Casimir bounds for spins 1 on a three-bladed propeller of triangles

All 7 sites have spin s = 1. H = Σ J Sᵢ·Sⱼ over 9 bonds:
J = 4 on 1–2, 1–3, 1–4, 1–5, 1–6, 1–7
J = 1 on 2–3, 4–5, 6–7
Bound E₀, the lowest of its 2187 energies, by splitting H into solvable pieces.

Bounds are rounded outwards (lower ones down, upper ones up). Gaps come from the printed bounds.

If H is a sum of pieces, E₀ is at least the sum of their lowest eigenvalues. S(A) sums the spins on the sites A, so S(A)² = Σ s(s+1) + 2Σ Sᵢ·Sⱼ. Two such spins of sizes a and b, coupled to c (written a ⊗ b → c), have S(A)·S(B) = [c(c+1) − a(a+1) − b(b+1)]/2. Images are under the 48 symmetries generated by (6 7), (4 5), (4 6)(5 7), (2 3) and (2 4)(3 5).

Minimizing each bond, E₀ ≥ −6×4×1×(1 + 1) − 3×1×(1 + 1) = −54. That would need S₁·S(2…7) = −6×2 = −12, below its minimum −7.

A star is a site with some of its neighbours. A linear program shares the couplings among stars:
  3.5 S₁·S(2…7) ≥ −3.5×1×(6 + 1) = −24.5
  0.5 S₂·S(1,3) ≥ −0.5×1×(2 + 1) = −1.5; likewise S₃·S(1,2), S₄·S(1,5), S₅·S(1,4), S₆·S(1,7) and S₇·S(1,6)
Pairs in several pieces get their full J: 3.5 + 0.5 = 4 on 1–2; 2×0.5 = 1 on 2–3 (and pairs equivalent by symmetry). So E₀ ≥ −24.5 − 6×1.5 = −33.5. No weights do better: ⟨Sᵢ·Sⱼ⟩ = −7/6 on 1–2, 1–3, 1–4, 1–5, 1–6, 1–7; −11/6 on 2–3, 4–5, 6–7 obeys all such inequalities at this energy. But it makes S(1,2,3)² = 6 + 2×(−2×7/6 − 11/6) = −7/3, below its minimum 0.

Adding triangles:
  3 S₁·S(2…7) ≥ −3×1×(6 + 1) = −21
  0.5 S(1,2,3)² ≥ 0; likewise S(1,4,5)² and S(1,6,7)²
Pairs in several pieces get their full J: 3 + 1 = 4 on 1–2 (and pairs equivalent by symmetry). Subtract the squares' s(s+1) terms, 4.5×2 = 9. So E₀ ≥ −21 − 9 = −30.

S(A)², S(B)² and S(A)·S(B) commute, so mixed pieces are solvable too, bonded or not:
  4 S₁·S(2…7) + 0.3 S(2…7)² is least at 1 ⊗ 6 → 5: 4×(−7) + 0.3×42 = −15.4
  −0.6 S(2,3)·S(4,5) + 0.1 S(2,3)² + 0.1 S(4,5)² is least at 2 ⊗ 2 → 4: −0.6×4 + 0.1×6 + 0.1×6 = −1.2 [3 images]
Pairs in several pieces get their full J: 0.6 + 2×0.2 = 1 on 2–3; 0.6 − 0.6 = 0 on 2–4 (and pairs equivalent by symmetry). Subtract the squares' s(s+1) terms, 3×2 = 6. So E₀ ≥ −15.4 − 3×1.2 − 6 = −25.

Any state's mean energy bounds E₀ from above. A collinear state with 2…7 down frustrates 2–3, 4–5, 6–7 and gives −6×4 + 3×1 = −21. In a coupled state Sᵢ acts as gᵢS(A) (projection theorem), with g = 1 at first. Joining A to B adds the energy K times the product S(A)·S(B), where K = Σ J gᵢgⱼ over the bonds between them:
  Align S(2…7) to 6: g = 1/6, inner bonds 3×1×1 = 3.
  S₁ with S(2…7), 1 ⊗ 6 → 5: product (30 − 2 − 42)/2 = −7, K = 6×4×(1/6) = 4, energy −28.
So E₀ ≤ 3 − 28 = −25, with S = 5.

method | certified E₀ | relative gap to −25.000
9 bonds | ≥ −54.000 | 116%
+ 63 stars | ≥ −33.500 | 34%
+ 3 triangles | ≥ −30.000 | 20%
4 pieces as above | ≥ −25.000 | 0
SDP, ⟨O†O⟩ ≥ 0 for O linear in the spins (3 moments, <0.1 s) | ≥ −42.001 | 68%
SDP, O quadratic (20 moments, <0.1 s) | ≥ −25.0001 | <0.001%
collinear | ≤ −21.000 | 16%
coupled | ≤ −25.000 | 0

The bounds meet: E₀ = −25 exactly, and the coupled state minimizes every piece of the last split at once.